The quadrupole moment Θ_xx of 1,3-azaborine from density matrices under an energy cap

1,3-Azaborine, C₄H₆BN, is the planar ring NH–CH–BH–CH–CH–CH, numbered 1 to 6 in that order. The ring atoms lie on a circle in the yz plane, with z pointing from its centre to N1 and numbers increasing from +z towards +y, and outside bonds are radial. It has N1–C2 = 1.35, C2–B3 = 1.51, B3–C4 = 1.52, C4–C5 = 1.40, C5–C6 = 1.40, C6–N1 = 1.35, N–H = 1.01, C–H = 1.09 and B–H = 1.19 Å. Ĥ is the Coulomb Hamiltonian of 6 π electrons (36 more are frozen) in 6 orbitals: π₁² π₂² π₃² of Hartree–Fock (RHF) in cc-pVDZ, and the 3 virtual π combinations closest to the STO-3G space. Its rounded integrals define a finite-basis problem, not the continuum one. Energies are in mEh, with totals counted from E(RHF) = −234.091 Eh. The Fock levels are π₁ −574 (58% on N1), π₂ −376 (45% on C5), π₃ −274 (30% on C2), π₄ 186 (28% each on C2 and C4), π₅ 270 (34% on C5) and π₆ 463 (37% on B3). Percentages are uncertified weights of orbitals on atoms and, below, of vectors in excitations i → a of the RHF determinant (only the largest are listed).

ψ is the lowest of 175 ¹A′ states (in Cs), and A is the quadrupole moment Θ_xx, ½Σq(3x² − r²) over all charges q, about the centre of nuclear charge (in ea₀²). Operators are projected on these states. Enclose ⟨A⟩ in ψ by semidefinite programs over the 372 elements of the one- and two-electron density matrices, given the electron number N, the spin S and an upper bound U on the energy. Bounds are rounded outwards. Widths are taken from the printed bounds; other table entries, intermediate steps and diagnostics use unrounded values.

The one-electron matrix of A has the rounded eigenvalues 1.323, 1.799, 2.112, 2.806, 3.063, 3.465, and the nuclei and frozen electrons add −16.301. Filling the unrounded ones from either end with 3 pairs gives A₋ = −5.84 ≤ A ≤ A₊ = 2.37. Shell by shell, RHF gives −16.301 (nuclei and frozen electrons) + 2×1.650 (π₁) + 2×1.899 (π₂) + 2×1.801 (π₃) ≈ −5.60. Every state has ⟨O†O⟩ ≥ 0 for O ~ aa (D), a†a† (Q) and a†a (G), and ⟨O†O + OO†⟩ ≥ 0 for aaa (T1) and a†aa (T2). For O ~ a†a that keep its spin and spatial symmetry, the eigenstate ψ also obeys 15 Brillouin equations ⟨[Ĥ, O]⟩ = 0 (B) and, being the lowest, stability, ⟨[O†, [Ĥ, O]]⟩ ≥ 0 (St). So ⟨A⟩ lies between the extremes of A over all density matrices that pass these tests and have ⟨Ĥ⟩ ≤ U; no gap is needed. With U = −58.05, from full CI, verified dual solutions give these intervals, whose widths are in units of 0.176, the distance from RHF's −5.600 to the uncertified true −5.424:
conditions | largest block | seconds | energy ≥ | ⟨A⟩ | width
D and occupations ≤ 2 | 21 | 0.14 | −1173 | [−5.84, 0.70] | 37
DQ | 21 | 0.20 | −175 | [−5.74, −1.54] | 24
DQG | 36 | 0.36 | −66.7 | [−5.58, −5.16] | 2.4
DQG + B | 36 | 0.33 | −66.7 | [−5.53, −5.20] | 1.9
DQG + T1 + T2 | 216 | 5.5 | −58.29 | [−5.456, −5.388] | 0.39
DQG + T1 + T2 + B | 216 | 5.6 | −58.29 | [−5.447, −5.397] | 0.28

B removes 21% of the DQG width. It cannot raise the energy bound, since the relaxed set is closed under orbital rotations. T1 and T2 take the distance from that bound to U from 8.65 to 0.24, for which a square-root law predicts a width of 0.42×√(0.24/8.65) ≈ 0.070; it is 0.068. Keeping occupations between 0 and 2, DQG + B gives [−5.55, −5.05] without D, [−5.55, −5.07] without Q and [−5.61, −1.54] without G.

On states of this N and S, with the squares O†O sorted by O's spin, the DQG certificates read, with rounded multipliers, A + 5.58 ⪰ 0.00907(U − Ĥ) + squares, whose mean in ψ includes 35% from singlet G, 29% from triplet G and 13% from singlet Q; and −5.16 − A ⪰ 0.0150(U − Ĥ) + squares, whose mean in ψ includes 35% from singlet G, 23% from singlet D and 20% from triplet G. DQG's extreme one-electron density matrices (uncertified) differ most in:
element | of A | at the minimum | in ψ | at the maximum
π₂–π₄ | 0.167 | −0.050 | 0.013 | 0.071
π₃–π₆ | 0.237 | −0.059 | 0.004 | 0.055
π₁–π₄ | 0.223 | −0.074 | −0.014 | 0.037
π₄ | 2.93 | 0.051 | 0.081 | 0.153
The minimum has |⟨[Ĥ, O]⟩| = 80 for the rotation of π₃ into π₆, and a violated doublet T2 condition, led by a†(π₅) a(π₅) a(π₃). The maximum has |⟨[Ĥ, O]⟩| = 70 for the rotation of π₃ into π₆, and a violated doublet T2 condition, led by a†(π₅) a(π₅) a(π₃).

Looser caps give these intervals, beside the extremes over genuine states under the same cap:
cap U | all ¹A′ states (uncertified) | DQG | DQG + B | DQG + B + St
none | – | [−5.84, 2.37] | [−5.62, 1.26] | [−5.62, −1.28]
0 (RHF) | [−5.78, −4.72] | [−5.78, −4.61] | [−5.62, −4.72] | [−5.62, −4.72]
−55.9 (CISD) | [−5.52, −5.32] | [−5.60, −5.13] | [−5.54, −5.18] | [−5.54, −5.18]
−58.05 (full CI) | [−5.430, −5.419] | [−5.58, −5.16] | [−5.53, −5.20] | [−5.53, −5.20]

With no cap, B and St leave 53% of DQG's interval, and B alone 84%. The RHF value, −5.6002, is first excluded by DQG, and DQG + T1 + T2 + B proves that correlation in this space raises ⟨A⟩ by 0.153 to 0.204 ea₀². ⟨A⟩ is negative, as DQ is the first to prove.